Klein–Gordon levels of a kaon bound to a uniformly charged Ca nucleus, from both sides

In the continuum in three dimensions (ħ = c = 1, unit mass), (E − V)²ψ = (1 − ∇²)ψ with V = −0.146(3 − r²/121)/22 for r < 11 and −0.146/r beyond. This models a fixed nucleus with Z = 20, with rounded parameters and no other forces, and mc² is taken as 493.7 MeV. Bound the lowest positive E for ℓ = 0, ℓ = 1 and ℓ = 2. Errors are relative to the binding energy 1 − E.

Bounds are rounded outwards (lower ones down, upper ones up). Errors come from the printed numbers.

In each sector, and for any φ(r), completing a square gives 1 − ∇² ≥ M = 1 + φ′ + (2ℓ + 2)φ/r − φ². A solution needs (E − V)² ≥ M somewhere, and V ≤ 0, so E ≥ inf L with L = V + √M. From above, a trial energy E < 1 is at or above the level once ⟨(E − V)²⟩ ≥ 1 + ⟨p²⟩ in some state, so any reduced radial function u gives E ≤ ⟨V⟩ + √(1 + ⟨p²⟩ − ⟨V²⟩ + ⟨V⟩²). From a simple start, and with coefficients from convex optimization, each step adds the term that does best and can be rounded and proved in interval arithmetic, with near ties going to the shorter formula. A few of the others, picked by rank, are compared with it, using unrounded and uncertified optima. The tables give L at a few radii, the lower bound's error, and the time to round and prove it. Errors are measured from the middle of a validated node count's interval.

Take ℓ = 0. As V ≥ −0.146/r, N = ½ + √(0.25 − 0.021316) ≈ 0.978209 gives E ≥ N/√(N² + 0.021316) ≥ 0.98904 (58%).
1. With φ = 0.1, M = 0.2/r + 0.99 and L ≥ 0.99054, tightest at r ≈ 9.7.
2. Adding r/(400 + r²) removes 86% of the error. That gain would be 92% as large with r/√(100 + r²) and 39% with 1/(2 + r). The constant drops out. With φ = 3.98r/(400 + r²), M = 1 + 11.94/(400 + r²) − 23.8004r²/(400 + r²)² and L ≥ 0.99271, tightest at r ≈ 9.6 and 20.
A node count gives 0.99307479 < E < 0.99307480.
step | L(3) | L(7.8) | L(14) | L(24) | L(40) | error | time
1 | 1.00853 | 0.99122 | 0.99171 | 0.99308 | 0.99385 | 37% | 20 ms
2 | 0.99444 | 0.99293 | 0.99302 | 0.99284 | 0.99457 | 5.3% | 50 ms
u = r e^(−0.086r) has ⟨p²⟩ = 0.007396, ⟨V⟩ ≈ −0.010364 and ⟨V²⟩ ≈ 0.000130, so the root is about 1.003680 and E ≤ 0.99332 (3.5%). u = r e^(−0.113√(r² + 100)) has ⟨p²⟩ ≈ 0.00802468, ⟨V⟩ ≈ −0.01091499 and ⟨V²⟩ ≈ 0.00013865, so the root is about 1.00399461 and E ≤ 0.9930797 (0.071%). The Schrödinger level, near 0.9930923 with its rest mass, is too high by about 0.25%.

Take ℓ = 1. As V ≥ −0.146/r, N = ½ + √(2.25 − 0.021316) ≈ 1.99288 gives E ≥ N/√(N² + 0.021316) ≥ 0.997327 (1.7%).
1. With φ = 0.0733, M = 0.2932/r + 0.99462711 and L ≥ 0.997309, tightest at r ≈ 11 and ∞.
2. Adding r/(25 + r²) removes 27% of the error. That gain would be 98% as large with r/(5 + r). With φ = 0.073 + 0.008r/(25 + r²), M = 0.292/r + 0.994671 + 0.04/(25 + r²) − 0.001168r/(25 + r²) − 0.016064r²/(25 + r²)² and L ≥ 0.997326, tightest at r ≈ 18.
A node count gives 0.997371577 < E < 0.997371578.
step | L(9) | L(20) | L(33) | L(51) | L(80) | error | time
1 | 0.998045 | 0.997333 | 0.997330 | 0.997325 | 0.997321 | 2.4% | 20 ms
2 | 0.998081 | 0.997327 | 0.997328 | 0.997329 | 0.997330 | 1.7% | 80 ms
u = r² e^(−0.071r) has ⟨p²⟩ = 0.005041, ⟨V⟩ ≈ −0.00513701 and ⟨V²⟩ ≈ 0.00003367, so the root is about 1.00251370 and E ≤ 0.9973767 (0.19%). u = r² e^(−0.0728√(r² + 36)) has ⟨p²⟩ ≈ 0.005030853, ⟨V⟩ ≈ −0.005136769 and ⟨V²⟩ ≈ 0.000033334, so the root is about 1.002508806 and E ≤ 0.99737204 (0.018%).

Take ℓ = 2. As V ≥ −0.146/r, N = ½ + √(6.25 − 0.021316) ≈ 2.99573 gives E ≥ N/√(N² + 0.021316) ≥ 0.99881451 (0.010%).
1. With φ = 0.04893, M = 0.29358/r + 0.9976058551 and L ≥ 0.998801, tightest at r ≈ 11 and ∞.
2. Adding r/(4 + r²) removes 99% of the error. That gain would be 99.7% as large with r/(2 + r). With φ = 0.048677 + 0.0044r/(4 + r²), M = 0.292062/r + 0.997630549671 + 0.0308/(4 + r²) − 0.0004283576r/(4 + r²) − 0.00881936r²/(4 + r²)² and L ≥ 0.99881449, tightest at r ≈ 67.
A node count gives 0.9988146284 < E < 0.9988146285.
step | L(20) | L(45) | L(68) | L(99) | L(100) | error | time
1 | 0.998824 | 0.998818 | 0.998814 | 0.998811 | 0.998811 | 1.1% | 20 ms
2 | 0.99881484 | 0.99881451 | 0.99881450 | 0.99881450 | 0.99881450 | 0.012% | 0.1 s
u = r³ e^(−0.049r) has ⟨p²⟩ = 0.002401, ⟨V⟩ ≈ −0.0023845456 and ⟨V²⟩ ≈ 0.0000068193, so the root is about 1.0011992143 and E ≤ 0.998814669 (0.0034%). u = r^3.01 e^(−0.0489r) has ⟨p²⟩ ≈ 0.00237535321, ⟨V⟩ ≈ −0.00237177942 and ⟨V²⟩ ≈ 0.00000674214, so the root is about 1.00118641441 and E ≤ 0.9988146350 (0.00055%).

Without the node counts, the best bounds above put the steps from one of these levels to the next between 2.09 and 2.31 MeV, and between 0.712 and 0.735 MeV.